The curvature of the energy in N for the Bose–Hubbard model on the complete bipartite graph of 3 + 3 sites

The bonds ⟨ij⟩ are 1–4, 1–5, 1–6, 2–4, 2–5, 2–6, 3–4, 3–5, 3–6. N bosons have H = −Σ t(bᵢ†bⱼ + bⱼ†bᵢ) + Σ U nᵢ(nᵢ − 1)/2. With E(N) the lowest eigenvalue, is G = E(N + 1) + E(N − 1) − 2E(N) positive?
  (a) N = 3; t = 1; U = 12
  (b) N = 3; t = 2; U = 3

Bounds are rounded outwards (lower ones down, upper ones up). Percentages come from the rounded numbers as printed.

(a) Take N = 2. Use the symmetric wavefunction ψ of the N positions, labelled by the sites' occupations. A hop from a site with n bosons then carries a factor n. No off-diagonal element is positive, so by Perron–Frobenius some ground state is nonnegative and has every symmetry. Up to the site permutations (1 4 2 5 3 6) and (1 2), the amplitudes (with their weights) are ψ₁ on 200000 (6), ψ₂ on 110000 (12), ψ₃ on 100100 (18). The weight w counts the configurations that share an amplitude, times N!/Π nᵢ!. H is symmetric for the squared norm Σ wψ², and ⟨H⟩ = Σ wψ(Hψ)/Σ wψ². On the amplitudes, H acts as
  (Hψ)₁ = 12ψ₁ − 6ψ₃
  (Hψ)₂ = −6ψ₃
  (Hψ)₃ = −2ψ₁ − 4ψ₂
For any positive ψ, the lowest level is a weighted average of the entry-by-entry ratios Hψ/ψ, as the overlap of ψ with that nonnegative ground state shows. So the least ratio is a lower bound (Barta), while ⟨H⟩ is an upper bound. ψ = (8, 25, 22) gives Hψ = (−36, −132, −116), with ratios of about −4.5, −5.28, −5.27. The least gives E(2) ≥ −5.28, and ⟨H⟩ = (−1728 − 39600 − 45936)/(384 + 7500 + 8712) = −2424/461 ≤ −5.2581.

Take N = 3. The amplitudes (with their weights) are ψ₁ on 300000 (6), ψ₂ on 210000 (36), ψ₃ on 200100 (54), ψ₄ on 111000 (12), ψ₅ on 110100 (108). Now
  (Hψ)₁ = 36ψ₁ − 9ψ₃
  (Hψ)₂ = 12ψ₂ − 3ψ₃ − 6ψ₅
  (Hψ)₃ = −ψ₁ − 2ψ₂ + 10ψ₃ − 4ψ₅
  (Hψ)₄ = −9ψ₅
  (Hψ)₅ = −2ψ₂ − 2ψ₃ − ψ₄ − 4ψ₅
ψ = (2, 10, 8, 37, 27) gives Hψ = (0, −66, −50, −243, −181), with ratios of about 0, −6.6, −6.25, −6.57, −6.70. The least gives E(3) ≥ −181/27 ≥ −6.7038, and ⟨H⟩ = (−23760 − 21600 − 107892 − 527796)/(24 + 3600 + 3456 + 16428 + 78732) = −9459/1420 ≤ −6.6612.

Take N = 4. The amplitudes (with their weights) are ψ₁ on 400000 (6), ψ₂ on 310000 (48), ψ₃ on 300100 (72), ψ₄ on 220000 (36), ψ₅ on 211000 (72), ψ₆ on 210100 (432), ψ₇ on 200200 (54), ψ₈ on 200110 (216), ψ₉ on 111100 (144), ψ₁₀ on 110110 (216). Now
  (Hψ)₁ = 72ψ₁ − 12ψ₃
  (Hψ)₂ = 36ψ₂ − 3ψ₃ − 9ψ₆
  (Hψ)₃ = −ψ₁ − 2ψ₂ + 36ψ₃ − 3ψ₇ − 6ψ₈
  (Hψ)₄ = 24ψ₄ − 12ψ₆
  (Hψ)₅ = 12ψ₅ − 6ψ₆ − 6ψ₉
  (Hψ)₆ = −ψ₂ − ψ₄ − ψ₅ + 12ψ₆ − ψ₇ − 4ψ₈ − 4ψ₁₀
  (Hψ)₇ = −4ψ₃ − 8ψ₆ + 24ψ₇
  (Hψ)₈ = −2ψ₃ − 8ψ₆ + 12ψ₈ − 2ψ₉
  (Hψ)₉ = −3ψ₅ − 3ψ₈ − 6ψ₁₀
  (Hψ)₁₀ = −8ψ₆ − 4ψ₉
ψ = (1, 2, 2, 4, 12, 8, 3, 7, 30, 26) gives Hψ = (48, −6, 16, 0, −84, −57, 0, −44, −213, −184), with ratios of about 48, −3, 8, 0, −7, −7.125, 0, −6.29, −7.1, −7.08. The least gives E(4) ≥ −57/8 = −7.125, and ⟨H⟩ = (288 − 576 + 2304 − 72576 − 196992 − 66528 − 920160 − 1033344)/(6 + 192 + 288 + 576 + 10368 + 27648 + 486 + 10584 + 129600 + 146016) ≤ −7.0222.

Hence G ≥ −7.125 − 5.28 − 2·(−6.6612) = 0.9174 and G ≤ −7.0222 − 5.2581 − 2·(−6.7038) = 1.1273, a range of 20% of the uncertified numerical value 1.029. So G > 0, and at any chemical potential μ strictly between −1.3812 and −0.4638, E − μN is lower at N = 3 than at 2 or 4.

(b) Take N = 2. Up to the site permutations (1 4 2 5 3 6) and (1 2), the amplitudes (with their weights) are ψ₁ on 200000 (6), ψ₂ on 110000 (12), ψ₃ on 100100 (18). Now
  (Hψ)₁ = 3ψ₁ − 12ψ₃
  (Hψ)₂ = −12ψ₃
  (Hψ)₃ = −4ψ₁ − 8ψ₂
ψ = (24, 30, 29) gives Hψ = (−276, −348, −336), with ratios of about −11.5, −11.6, −11.59. The least gives E(2) ≥ −58/5 = −11.6, and ⟨H⟩ = (−39744 − 125280 − 175392)/(3456 + 10800 + 15138) ≤ −11.5811.

Take N = 3. The amplitudes (with their weights) are ψ₁ on 300000 (6), ψ₂ on 210000 (36), ψ₃ on 200100 (54), ψ₄ on 111000 (12), ψ₅ on 110100 (108). Now
  (Hψ)₁ = 9ψ₁ − 18ψ₃
  (Hψ)₂ = 3ψ₂ − 6ψ₃ − 12ψ₅
  (Hψ)₃ = −2ψ₁ − 4ψ₂ − ψ₃ − 8ψ₅
  (Hψ)₄ = −18ψ₅
  (Hψ)₅ = −4ψ₂ − 4ψ₃ − 2ψ₄ − 8ψ₅
ψ = (19, 29, 27, 37, 34) gives Hψ = (−315, −483, −453, −612, −570), with ratios of about −16.58, −16.66, −16.78, −16.54, −16.76. The least gives E(3) ≥ −151/9 ≥ −16.7778, and ⟨H⟩ = (−35910 − 504252 − 660474 − 271728 − 2093040)/(2166 + 30276 + 39366 + 16428 + 124848) ≤ −16.7323.

Take N = 4. The amplitudes (with their weights) are ψ₁ on 400000 (6), ψ₂ on 310000 (48), ψ₃ on 300100 (72), ψ₄ on 220000 (36), ψ₅ on 211000 (72), ψ₆ on 210100 (432), ψ₇ on 200200 (54), ψ₈ on 200110 (216), ψ₉ on 111100 (144), ψ₁₀ on 110110 (216). Now
  (Hψ)₁ = 18ψ₁ − 24ψ₃
  (Hψ)₂ = 9ψ₂ − 6ψ₃ − 18ψ₆
  (Hψ)₃ = −2ψ₁ − 4ψ₂ + 9ψ₃ − 6ψ₇ − 12ψ₈
  (Hψ)₄ = 6ψ₄ − 24ψ₆
  (Hψ)₅ = 3ψ₅ − 12ψ₆ − 12ψ₉
  (Hψ)₆ = −2ψ₂ − 2ψ₄ − 2ψ₅ + 3ψ₆ − 2ψ₇ − 8ψ₈ − 8ψ₁₀
  (Hψ)₇ = −8ψ₃ − 16ψ₆ + 6ψ₇
  (Hψ)₈ = −4ψ₃ − 16ψ₆ + 3ψ₈ − 4ψ₉
  (Hψ)₉ = −6ψ₅ − 6ψ₈ − 12ψ₁₀
  (Hψ)₁₀ = −16ψ₆ − 8ψ₉
ψ = (12, 21, 19, 25, 31, 28, 22, 27, 35, 34) gives Hψ = (−240, −429, −393, −522, −663, −602, −468, −583, −756, −728), with ratios of about −20, −20.43, −20.68, −20.88, −21.39, −21.5, −21.27, −21.59, −21.6, −21.41. The least gives E(4) ≥ −108/5 = −21.6, and ⟨H⟩ = (−17280 − 432432 − 537624 − 469800 − 1479816 − 7281792 − 555984 − 3400056 − 3810240 − 5346432)/(864 + 21168 + 25992 + 22500 + 69192 + 338688 + 26136 + 157464 + 176400 + 249696) ≤ −21.4423.

Hence G ≥ −21.6 − 11.6 − 2·(−16.7323) = 0.2646 and G ≤ −21.4423 − 11.5811 − 2·(−16.7778) = 0.5322, a range of 61% of the numerical value 0.440. So G > 0, and at any chemical potential μ strictly between −5.1323 and −4.8677, E − μN is lower at N = 3 than at 2 or 4.